A ferromagnet with one antiferromagnetic bond on a graph of eight sites and ten bonds

For spins ½, Dᵢⱼ = 1/4 − Sᵢ·Sⱼ projects a pair on its singlet. Up to which K is the polarized state, of energy 0, a ground state?
  (a) H = 3D₁₂ + 3D₁₃ + 3D₂₄ + 4D₃₅ + 4D₃₆ + 4D₄₅ + 4D₄₆ + 3D₆₈ + 3D₇₈ − K·D₅₇
  (b) H = D₁₂ + D₁₃ + D₂₄ + 2D₃₆ + 2D₄₅ + 2D₄₆ + D₅₇ + D₆₈ + D₇₈ − K·D₃₅
  (c) H = 4D₁₂ + D₁₃ + 4D₃₅ + 4D₃₆ + 4D₄₅ + 4D₄₆ + D₅₇ + D₆₈ + 4D₇₈ − K·D₂₄
  (d) H = D₁₂ + D₁₃ + D₂₄ + D₃₅ + D₃₆ + D₄₆ + D₅₇ + D₆₈ + D₇₈ − K·D₄₅

Bounds are rounded outwards (lower ones down, upper ones up).

(a) By the octopus inequality of Caputo, Liggett and Richthammer, a star of positive couplings obeys Σᵢ JᵢDₖᵢ ≥ Σ JᵢJⱼDᵢⱼ/ΣJ, summed over the pairs of its ends, just as a star of conductances equals a mesh. Remove sites 1, 2, 8, 3, 4 and 6 in turn:
  3D₁₂ + 3D₁₃ ≥ (3/2)D₂₃
  (3/2)D₂₃ + 3D₂₄ ≥ D₃₄
  3D₆₈ + 3D₇₈ ≥ (3/2)D₆₇
  D₃₄ + 4D₃₅ + 4D₃₆ ≥ (4/9)D₄₅ + (4/9)D₄₆ + (16/9)D₅₆, making (40/9)D₄₅ and (40/9)D₄₆
  (40/9)D₄₅ + (40/9)D₄₆ ≥ (20/9)D₅₆, making 4D₅₆
  4D₅₆ + (3/2)D₆₇ ≥ (12/11)D₅₇
So H ≥ (12/11 − K)D₅₇, whatever the number of flipped spins.

One flipped spin with amplitudes cᵢ has 2⟨ψ|Dᵢⱼ|ψ⟩ = (cᵢ − cⱼ)². Take the network's voltages, in reverse order: c₅ = 22, c₇ = 0,
  c₆ = (3c₇ + 8c₅)/11 = 16
  c₄ = (c₅ + c₆)/2 = 19
  c₃ = (4c₅ + 4c₆ + c₄)/9 = 19
  c₈ = (c₆ + c₇)/2 = 8
  c₂ = (2c₄ + c₃)/3 = 19
  c₁ = (c₂ + c₃)/2 = 19
Then 2⟨ψ|H|ψ⟩ = 4·3² + 4·3² + 4·3² + 4·3² + 3·8² + 3·8² − 22²K = 528 − 484K. The threshold is exactly K = 12/11 ≈ 1.0909.

Subtracting the mean of c leaves this unchanged, and makes the squared norm 2248 − 122²/8 = 775/2. At K = 2, then, the ground-state energy is at least 12/11 − 2 = −10/11 ≥ −0.9091 and at most (528 − 968)/(2·(775/2)) = −88/155 ≤ −0.5677. Numerically (uncertified) it is −0.621.

(b) Remove sites 1, 2, 7, 8, 4 and 6 in turn:
  D₁₂ + D₁₃ ≥ (1/2)D₂₃
  (1/2)D₂₃ + D₂₄ ≥ (1/3)D₃₄
  D₅₇ + D₇₈ ≥ (1/2)D₅₈
  (1/2)D₅₈ + D₆₈ ≥ (1/3)D₅₆
  (1/3)D₃₄ + 2D₄₅ + 2D₄₆ ≥ (2/13)D₃₅ + (2/13)D₃₆ + (12/13)D₅₆, making (28/13)D₃₆ and (49/39)D₅₆
  (28/13)D₃₆ + (49/39)D₅₆ ≥ (196/247)D₃₅, making (18/19)D₃₅
So H ≥ (18/19 − K)D₃₅.

The voltages are c₃ = 19, c₅ = 0,
  c₆ = (12c₃ + 7c₅)/19 = 12
  c₄ = (6c₅ + 6c₆ + c₃)/13 = 7
  c₈ = (2c₆ + c₅)/3 = 8
  c₇ = (c₅ + c₈)/2 = 4
  c₂ = (2c₄ + c₃)/3 = 11
  c₁ = (c₂ + c₃)/2 = 15
Then 2⟨ψ|H|ψ⟩ = 4² + 4² + 4² + 2·7² + 2·7² + 2·5² + 4² + 4² + 4² − 19²K = 342 − 361K. The threshold is exactly K = 18/19 ≈ 0.9474.

The squared norm becomes 980 − 76²/8 = 258. At K = 1, then, the ground-state energy is at least 18/19 − 1 = −1/19 ≥ −0.0527 and at most (342 − 361)/(2·258) = −19/516 ≤ −0.0368. Numerically it is −0.037.

(c) Remove sites 1, 7, 8, 3, 5 and 6 in turn:
  4D₁₂ + D₁₃ ≥ (4/5)D₂₃
  D₅₇ + 4D₇₈ ≥ (4/5)D₅₈
  (4/5)D₅₈ + D₆₈ ≥ (4/9)D₅₆
  (4/5)D₂₃ + 4D₃₅ + 4D₃₆ ≥ (4/11)D₂₅ + (4/11)D₂₆ + (20/11)D₅₆, making (224/99)D₅₆
  (4/11)D₂₅ + 4D₄₅ + (224/99)D₅₆ ≥ (9/41)D₂₄ + (56/451)D₂₆ + (56/41)D₄₆, making (20/41)D₂₆ and (220/41)D₄₆
  (20/41)D₂₆ + (220/41)D₄₆ ≥ (55/123)D₂₄, making (2/3)D₂₄
So H ≥ (2/3 − K)D₂₄.

The voltages are c₂ = 12, c₄ = 0,
  c₆ = (11c₄ + c₂)/12 = 1
  c₅ = (99c₄ + 56c₆ + 9c₂)/164 = 1
  c₃ = (5c₅ + 5c₆ + c₂)/11 = 2
  c₈ = (5c₆ + 4c₅)/9 = 1
  c₇ = (c₅ + 4c₈)/5 = 1
  c₁ = (4c₂ + c₃)/5 = 10
Then 2⟨ψ|H|ψ⟩ = 4·2² + 8² + 4·1² + 4·1² + 4·1² + 4·1² − 12²K = 96 − 144K. The threshold is exactly K = 2/3 ≈ 0.6667.

The squared norm becomes 252 − 28²/8 = 154. At K = 1, then, the ground-state energy is at least 2/3 − 1 = −1/3 ≥ −0.3334 and at most (96 − 144)/(2·154) = −12/77 ≤ −0.1558. Numerically it is −0.166.

(d) Remove sites 1, 2, 7, 8, 3 and 6 in turn:
  D₁₂ + D₁₃ ≥ (1/2)D₂₃
  (1/2)D₂₃ + D₂₄ ≥ (1/3)D₃₄
  D₅₇ + D₇₈ ≥ (1/2)D₅₈
  (1/2)D₅₈ + D₆₈ ≥ (1/3)D₅₆
  (1/3)D₃₄ + D₃₅ + D₃₆ ≥ (1/7)D₄₅ + (1/7)D₄₆ + (3/7)D₅₆, making (8/7)D₄₆ and (16/21)D₅₆
  (8/7)D₄₆ + (16/21)D₅₆ ≥ (16/35)D₄₅, making (3/5)D₄₅
So H ≥ (3/5 − K)D₄₅.

The voltages are c₄ = 5, c₅ = 0,
  c₆ = (3c₄ + 2c₅)/5 = 3
  c₃ = (3c₅ + 3c₆ + c₄)/7 = 2
  c₈ = (2c₆ + c₅)/3 = 2
  c₇ = (c₅ + c₈)/2 = 1
  c₂ = (2c₄ + c₃)/3 = 4
  c₁ = (c₂ + c₃)/2 = 3
Then 2⟨ψ|H|ψ⟩ = 1² + 1² + 1² + 2² + 1² + 2² + 1² + 1² + 1² − 5²K = 15 − 25K. The threshold is exactly K = 3/5 = 0.6.

The squared norm becomes 68 − 20²/8 = 18. At K = 1, then, the ground-state energy is at least 3/5 − 1 = −2/5 = −0.4 and at most (15 − 25)/(2·18) = −5/18 ≤ −0.2777. Numerically it is −0.307.